Gap of an XYZ ferromagnet at its factorizing field on the anisotropic honeycomb lattice

Spins ½ sit on the anisotropic honeycomb lattice (each site has 2 zigzag bonds and 1 vertical bond). H sums a term h over the bonds: P + 3Q on zigzag bonds and 2P + 2Q on vertical bonds, where P projects on 3|↑↑⟩ − 4|↓↓⟩ and Q on the singlet. Bound the least nonzero level Δ in the limit of large tori.

All bounds are rounded outwards (lower ones down, upper ones up). The percentage width comes from the printed bounds.

In Pauli matrices, h = 1 − (99/100)XX′ − (51/100)YY′ − (1/2)ZZ′ − (7/100)(Z + Z′) on zigzag bonds and h = 1 − (49/50)XX′ − (1/50)YY′ − (7/50)(Z + Z′) on vertical bonds. The two uniform products of |↑⟩ ± (√3/2)|↓⟩ have zero energy, and overlap by 1/7 per site.

Upper bounds. Call one ground state's spin 0 and the orthogonal spin 1. Then h on zigzag bonds gives 01 the energy 99/50 and 11 the energy 1/25, with amplitude −51/50 for 01 ↔ 10 and −2√3/25 for 01 ↔ 11; h on vertical bonds gives 01 the energy 49/25 and 11 the energy 2/25, with amplitude −1/25 for 01 ↔ 10 and −4√3/25 for 01 ↔ 11. Waves of a few flips become orthogonal to both ground states on large tori. One flip spread evenly over all sites costs 2 × 24/25 + 1 × 48/25 = 96/25. The normalized uniform waves of one flip, two on zigzag bonds and two on vertical bonds have the matrix [[96/25,−4√3/25,−4√6/25], [−4√3/25,198/25,0], [−4√6/25,0,8]], whose lowest level gives Δ ≤ 3.79. Bloch waves of all configurations within 1, 2 moves of one flip (5, 17 per cell, 0.04 s) give 3.79, 3.78, and 98.1% of the best one's weight is on single flips. Allowing up to 5 moves gains nothing in the first 3 digits.

Lower bounds come from H² ≥ γH. In H², products of disjoint bonds are ≥ 0, and adjacent ones obey {h,h′} ≥ −c(h + h′), with c set by the worse parity sector of three spins:
vertical then zigzag, on ↓↑↑, ↑↓↑, ↑↑↓, ↓↓↓: h + h′ = [[68,−50,0,−24], [−50,125,−75,0], [0,−75,111,−48], [−24,0,−48,96]]/50, {h,h′} = [[900,−2325,2451,−1368], [−2325,3750,−3225,2400], [2451,−3225,2700,−2568], [−1368,2400,−2568,2048]]/1250, c = 0.4455 ≤ 0.446
zigzag then zigzag, on ↓↑↑, ↑↓↑, ↑↑↓, ↓↓↓: h + h′ = [[93,−75,0,−24], [−75,150,−75,0], [0,−75,93,−24], [−24,0,−24,64]]/50, {h,h′} = [[2700,−6975,6201,−2568], [−6975,11250,−6975,3600], [6201,−6975,2700,−2568], [−2568,3600,−2568,2048]]/2500, c = 0.7529 ≤ 0.753
Also h ≤ h² ≤ 3h on zigzag bonds and h² = 2h on vertical bonds. So the weakest bonds, the zigzag ones, are left with γ = 1 − 2 × 0.753 − 2 × 0.446 ≈ −1.4, which proves nothing.

Knabe's argument squares the star of bonds at each site, which counts each adjacent pair once and each h² twice. The star of 3 has gap ≥ 1.432. Then the weakest bonds, the zigzag ones, are left with γ = 1.432 + 1.432 − 3 ≈ −0.14, which proves nothing.
The hexagons of bonds have gap ≥ 2.312. Square each instead, correct the count of h², and pay c for the adjacent pairs left over. Then the weakest bonds, the zigzag ones, are left with γ = 2 × 2.312 − 3, and Δ ≥ 1.624.

A semidefinite program instead splits H² − γH, sharing out its nearby products and each P and Q among clusters so that every cluster's operator is ≥ 0:
clusters added | shapes so far | unknown weights | Δ ≥ | seconds
three connected sites | 2 | 6 | 0.180 | 0.01
a site with its neighbours and all their mutual bonds | 3 | 12 | 1.19 | 0.02
loops of 6 sites | 4 | 22 | 2.99 | 0.06
all connected sets of 4 | 9 | 55 | 3.16 | 0.1
all connected sets of 5 | 19 | 183 | 3.26 | 0.3
Without the products of disjoint bonds, the last row would give 1.23.

So 3.26 ≤ Δ ≤ 3.78, a width of 14% of the upper bound.